A band-filling lower bound for the Hubbard model on the zigzag ladder at n = 1/3

Spin-½ electrons move on an infinite one-dimensional lattice. The bonds are of two types:
  α (first neighbours): j–(j+1), with t = 1
  β (second neighbours): j–(j+2), with t = −0.5
Each site has four bonds.

  H = −Σ_bonds t T_ij + Σ_sites U d_i,

with T_ij = Σ_σ (c†_iσ c_jσ + h.c.), n_i = n_i↑ + n_i↓ and d_i = n_i↑ n_i↓. Here U = 10. There are n = 1/3 electrons per site, and e is the ground-state energy per site. How well does Pauli's principle for the Hubbard operators bound e?

Bounds are rounded outwards (lower ones down, upper ones up), and a tiny safety margin can shift even round values. Gaps come from the printed numbers.

All sites are equivalent, so a ground state averaged over lattice symmetries and spin rotations has ⟨n_iσ⟩ = 1/6. Split c_σ into ξ_σ = c_σ(1 − n_−σ) and η_σ = c_σ n_−σ. Their mean anticommutators are 5/6 and 1/6, with no cross term. On a site Σ_σ η†η = 2d and ξ†η = 0, so for any μ and λ, H − μN is a quadratic form in (ξ, η). Each level ε of the hopping matrix gives it the block [[ε − μ, ε − λ], [ε − λ, ε − μ + 5]]. Since 0 ≤ A†A ≤ {A, A†} for any sum A of these operators, the matching block of occupations lies between 0 and diag(5/6, 1/6). Its least energy f is the sum of the negative eigenvalues of that diagonal matrix times the form's block. They solve E² − τE + D = 0, with τ the product's trace and D its determinant. With both spins,
  e ≥ (1/3)μ + 2 avg f(ε),
where avg is the mean over the levels.

The band is ε = −2 cos k + cos 2k. Let w sum the products of t over the walks of j steps from the origin to each site. By j:
    1: 1 on (−1), (1); −0.5 on (−2), (2). Σw² = 2.5.
    2: 2.5 on (0); −1 on (−3), (−1), (1), (3); 1 on (−2), (2); 0.25 on (−4), (4). Σw² = 12.375.
    3: 4.5 on (−1), (1); −3.375 on (−2), (2); −3 on (0); 1.75 on (−3), (3); −1.5 on (−4), (4); 0.75 on (−5), (5); −0.125 on (−6), (6). Σw² = 84.0625.
    4: 12.375 on (0); −9.5 on (−1), (1); 8.5 on (−2), (2); −7.5 on (−3), (3); 4.25 on (−4), (4); −2.5 on (−5), (5); 1.5 on (−6), (6); −0.5 on (−7), (7); 0.0625 on (−8), (8). Σw² = 82467/128.
The moment M_j = avg ε^j is (−1)^j w at the start, and M_2j = Σw². These and longer walks give M_1 = 0, M_2 = 2.5, M_3 = 3, M_4 = 12.375, M_5 = 27.5, M_6 = 84.0625, M_7 = 223.125 and M_8 = 82467/128.

A site's |t| add up to 3, so x = ε/3 lies in [−1, 1], and any polynomial p(x) ≤ f there gives a bound. It suffices that p ≤ 0, p ≤ τ and p² − τp + D ≥ 0, which exact root isolation confirms. The mean of x^j is M_j/3^j, shown rounded where it is long.
  μ = −3, λ = −3: τ = ε + 23/6, D = (25/36)ε + 25/12, p = −0.001, and −1 + 2(−0.001) gives e ≥ −1.0020.
  μ = −1.3, λ = −1.7: τ = ε + 32/15, D = (7/12)ε + 53/72, p = −1.335x⁴ + 1.659x³ − 0.055x² − 0.286x − 0.04, and −13/30 + 2(−0.04 − 0.055 × 5/18 + 1.659 × 1/9 − 1.335 × 11/72) gives e ≥ −0.5832.
  μ = −1.3, λ = −1.5: τ = ε + 32/15, D = (23/36)ε + 0.825, p = −3.027x⁶ + 5.994x⁵ − 2.629x⁴ − 0.999x³ + 0.649x² + 0.037x − 0.038, and −13/30 + 2(−0.038 + 0.649 × 5/18 − 0.999 × 1/9 − 2.629 × 11/72 + 5.994 × 55/486 − 3.027 × 0.11531) gives e ≥ −0.5156.
For the last, with each entry rounded from its exact value:
ε | τ | D | roots | f | p
−3 | −0.867 | −1.092 | −1.564, 0.698 | −1.564 | −10.077
−2.25 | −0.117 | −0.613 | −0.843, 0.726 | −0.843 | −2.072
−1.5 | 0.633 | −0.133 | −0.167, 0.800 | −0.167 | −0.168
−0.75 | 1.383 | 0.346 | 0.328, 1.056 | 0 | −0.008
0 | 2.133 | 0.825 | 0.507, 1.626 | 0 | −0.038
0.75 | 2.883 | 1.304 | 0.562, 2.322 | 0 | −0.009
1.5 | 3.633 | 1.783 | 0.585, 3.048 | 0 | −0.006
2.25 | 4.383 | 2.263 | 0.598, 3.786 | 0 | −0.015
3 | 5.133 | 2.742 | 0.606, 4.528 | 0 | −0.013

Upper bounds come from trial states. Uncorrelated sites, filled at random so as to minimize just the on-site terms, have energy 0. A Hartree–Fock state (local spins up to 0.17, a net spin of 0.17 per site) gives e ≤ −0.4594. Matrix-product states of bond dimension 16, 40 and 100 give e ≤ −0.4584, −0.4592 and −0.4594, the last with Sᶻ = 1/6 per cell. A gap is the distance from a lower bound to −0.4594, relative to the energy 0.4594 gained over the uncorrelated sites.

Higher degrees use longer walks:
highest degree allowed | μ | λ | lower bound | gap | seconds
2 | −3 | −3 | −1.0020 | 118% | 0.3
4 | −1.3 | −1.7 | −0.5832 | 27% | 0.2
6 | −1.3 | −1.5 | −0.5156 | 12% | 0.2
8 | −1.35 | −1.48 | −0.4954 | 7.8% | 0.3
12 | −1.36 | −1.47 | −0.4898 | 6.6% | 0.5
16 | −1.39 | −1.47 | −0.4883 | 6.3% | 0.6
24 | −1.39 | −1.46 | −0.4879 | 6.2% | 2

Bounding the two parts of H separately gives −0.4917 for the free band (at degree 24) and 0 for the on-site term, a gap of 7.0%. With λ = μ, so that no multiple of ξ†η = 0 is added to H − μ Σ c†c, degree 24 gives −0.4882 in place of −0.4879.

Anderson's bound instead spreads one cell of H − μN over equivalent terms of an operator h on the sites 0 1 2 3 4 5, numbered from 1, and takes its lowest level over all particle numbers. The best weights, at μ = −1.13, round to
  h = −0.29(T_12 + T_56)/2 − 0.5(T_23 + T_45)/2 − 0.21 T_34 + 0.29(T_13 + T_46)/2 + 0.21(T_24 + T_35)/2 + 3.34(d_1 + d_6)/2 + 3.33(d_2 + d_5)/2 + 3.33(d_3 + d_4)/2 + 0.17(n_1 + n_6)/2 + 0.38(n_2 + n_5)/2 + 0.58(n_3 + n_4)/2.
With 0, 1, 2, … electrons the lowest levels are about 0.00, −0.06, −0.123, −0.121, −0.074, 0.26, 0.77, 2.20, 3.76, 5.60, 7.53, 9.80, 12.26. The proved minimum gives e ≥ −0.1234 − 1.13 × 1/3 ≥ −0.5001.
Below, U varies, and new upper bounds are from mean-field states.
U | separate parts | degree 24 | cluster | upper bound
10 | −0.4917 | −0.4879 | −0.5001 | −0.4594
U = 2.5, 5, 20 and 40 give the same row.
The cluster never beats the degree-24 bound here.

Result: −0.4879 ≤ e ≤ −0.4594, a gap of 6.2%. The lower bound comes from band filling at degree 24, by a separate certificate that is not shown.